⁷⁵Rb in the p3/2–f5/2–p1/2 shell model with pairing and quadrupole forces, spin 5/2

⁷⁵Rb is modelled as nine protons and ten neutrons outside an inert ⁵⁶Ni core, in the finite basis of the orbits 1p3/2, 0f5/2 and 1p1/2 at ε = 0, 0.8 and 1.1 MeV. They interact only through isovector pairing of time-reversed states, with G = 0.2 MeV (so that a J = 0 pair in one orbit gains (j + ½)G), and the force −0.05 MeV·(r₁r₂/b²)² P₂(cos θ₁₂) between distinct nucleons, for oscillator orbitals of length b. Bound E, the lowest of the 400 levels with spin I = 5/2.

Bounds are rounded outwards (lower ones down, upper ones up). Gaps come from the printed numbers.

Diagonal elements of the interaction V, in MeV:
p3/2–p3/2, J = 0…3: −0.60, −0.04, 0.12, −0.04
p3/2–f5/2, J = 1…4: −0.17, 0.05, 0.10, −0.07 (T = 0) and −0.15, −0.004, 0.15, −0.04 (T = 1)
p3/2–p1/2, J = 1, 2: −0.20, −0.04 (T = 0) and 0.20, 0.04 (T = 1)
f5/2–f5/2, J = 0…5: −0.83, −0.15, −0.02, 0.10, 0.12, −0.08
f5/2–p1/2, J = 2, 3: 0.03, −0.14 (T = 0) and −0.03, 0.14 (T = 1)
p1/2–p1/2, J = 0, 1: −0.20, 0
Between J = 0 pairs in p3/2, f5/2, p1/2, V ≈ [−0.60, −0.54, −0.57; −0.54, −0.83, −0.59; −0.57, −0.59, −0.20].

Average over all determinants of protons (p3/2)⁴ (f5/2)⁵, neutrons (p3/2)⁴ (f5/2)⁶. Pair counts times means of the unrounded V, isospin 0 then 1, are 10·(−0.0405) + 18·0.0008 for p3/2–p3/2, 22·(−0.0100) + 66·0.0100 for p3/2–f5/2 and 17.5·(−0.0331) + 37.5·0.0063 for f5/2–f5/2. With Σε = 8.8, this centroid, taken without regard to spin, is 8.51.

H is the sum over 171 pairs of V + (ε₁ + ε₂)/18, whose lowest eigenvalues, with their (J, T), are at least −1.644 (0, 1), −0.452 (1, 0), −0.373 (1, 0), −0.315 (2, 0) and −0.298 (2, 1). So E ≥ 171·(−1.644) ≥ −281.13. By Sasaki's bound one pair state holds at most (19 − 1)/2 = 9 pairs, so filling the multiplets gives E ≥ 27·(−1.644) + 27·(−0.452) + 27·(−0.373) + 45·(−0.315) + 45·(−0.298) ≥ −94.25.

Minimizing ⟨H⟩ over two-body density matrices that obey necessary conditions gives a lower bound. Coupled to good angular momentum, the matrix has 63 entries, with ⟨I²⟩ = 35/4 (which fixes the spin only on average) and ⟨T²⟩ ≥ 3/4. D, Q and G require ⟨O†O⟩ ≥ 0 for O = aa, a†a† and a†a, and T1 and T2 require ⟨O†O + OO†⟩ ≥ 0 for a†a†a† and a†a†a, in blocks labelled by the rank and isospin of O. Where a row's optimum clearly violates a block not yet imposed, one is named.
conditions | blocks, largest size | E ≥ | gap | violated eigenvalue | time
D | 10, 5 | −168.29 | 12178% | G(1, 0): −24 | 30 ms
DQ | 20, 5 | −0.22 | 506% | G(1, 0): −1.4 | 40 ms
DG | 22, 8 | 3.39 | 256% | Q(3, 0): −0.16 | 70 ms
DQG | 32, 8 | 5.77 | 90% | T2(1/2, 1/2): −0.078 | 70 ms
+T1 | 45, 22 | 5.77 | 90% | T2(1/2, 1/2): −0.078 | 0.2 s
+T2 | 60, 66 | 6.37 | 49% | – | 0.8 s
From above, diagonalization (1,395 states, 0.3 s) gives 7.07. So 6.37 ≤ E ≤ 7.07 MeV, with the lower bound from the +T2 row, whose own certificate isn't printed. Gaps to that upper bound are shares of 1.44 MeV, the trial state's gain below the centroid.

In the trial state, the DQG certificate's squares make up its gap of 1.30 MeV (G 68%, Q 32%). Of its 12 G blocks, these matter most. Listed, from unrounded values, are the lowest eigenvalue at the DQ optimum, the MeV lost if the block is dropped, its squares' value in the trial state, and the main transitions in its leading square.
block | eigenvalue | loss | value | transitions
(1, 0) | −1.41 | 0.73 | 0.21 | 45% f5/2→p3/2, 38% p3/2→p3/2, 16% p3/2→f5/2
(2, 0) | −0.61 | 0.46 | 0.18 | 57% p1/2→p3/2, 25% p1/2→f5/2, 8% p3/2→p1/2
(3, 0) | −0.44 | 0.34 | 0.32 | 67% p1/2→f5/2, 18% f5/2→p1/2, 6% f5/2→p3/2
(1, 1) | −0.24 | 0.036 | 0.17 | 40% f5/2→p3/2, 21% p1/2→p1/2, 17% f5/2→f5/2

The orbits' occupations (uncertified), and the number of pairs in the fullest J = 0 isotriplet:
optimum | p3/2 | f5/2 | p1/2 | pairs
DQ | 7.18 | 9.71 | 2.12 | 8.49
DQG | 7.37 | 9.86 | 1.77 | 3.83
+T1 | 7.37 | 9.86 | 1.77 | 3.83
+T2 | 7.50 | 10.02 | 1.48 | 3.54
diagonalization | 7.64 | 10.16 | 1.20 | 3.16

The lowest level of each of these spins, with the same H, has these two lower bounds and upper bound:
I | DQG | +T2 | E ≤
1/2 | 5.47 | 6.04 | 7.47
3/2 | 5.58 | 6.16 | 7.69
5/2 | 5.77 | 6.37 | 7.07
7/2 | 6.05 | 6.70 | 8.09
9/2 | 6.43 | 7.16 | 8.30
11/2 | 6.95 | 7.78 | 8.92
13/2 | 7.68 | 8.60 | 9.64
These figures can't order I = 1/2, 3/2 or 7/2 against I = 5/2. Above the I = 5/2 level, I = 9/2 lies at 0.09 to 1.93, I = 11/2 lies at 0.71 to 2.55 and I = 13/2 lies at 1.53 to 3.27 MeV.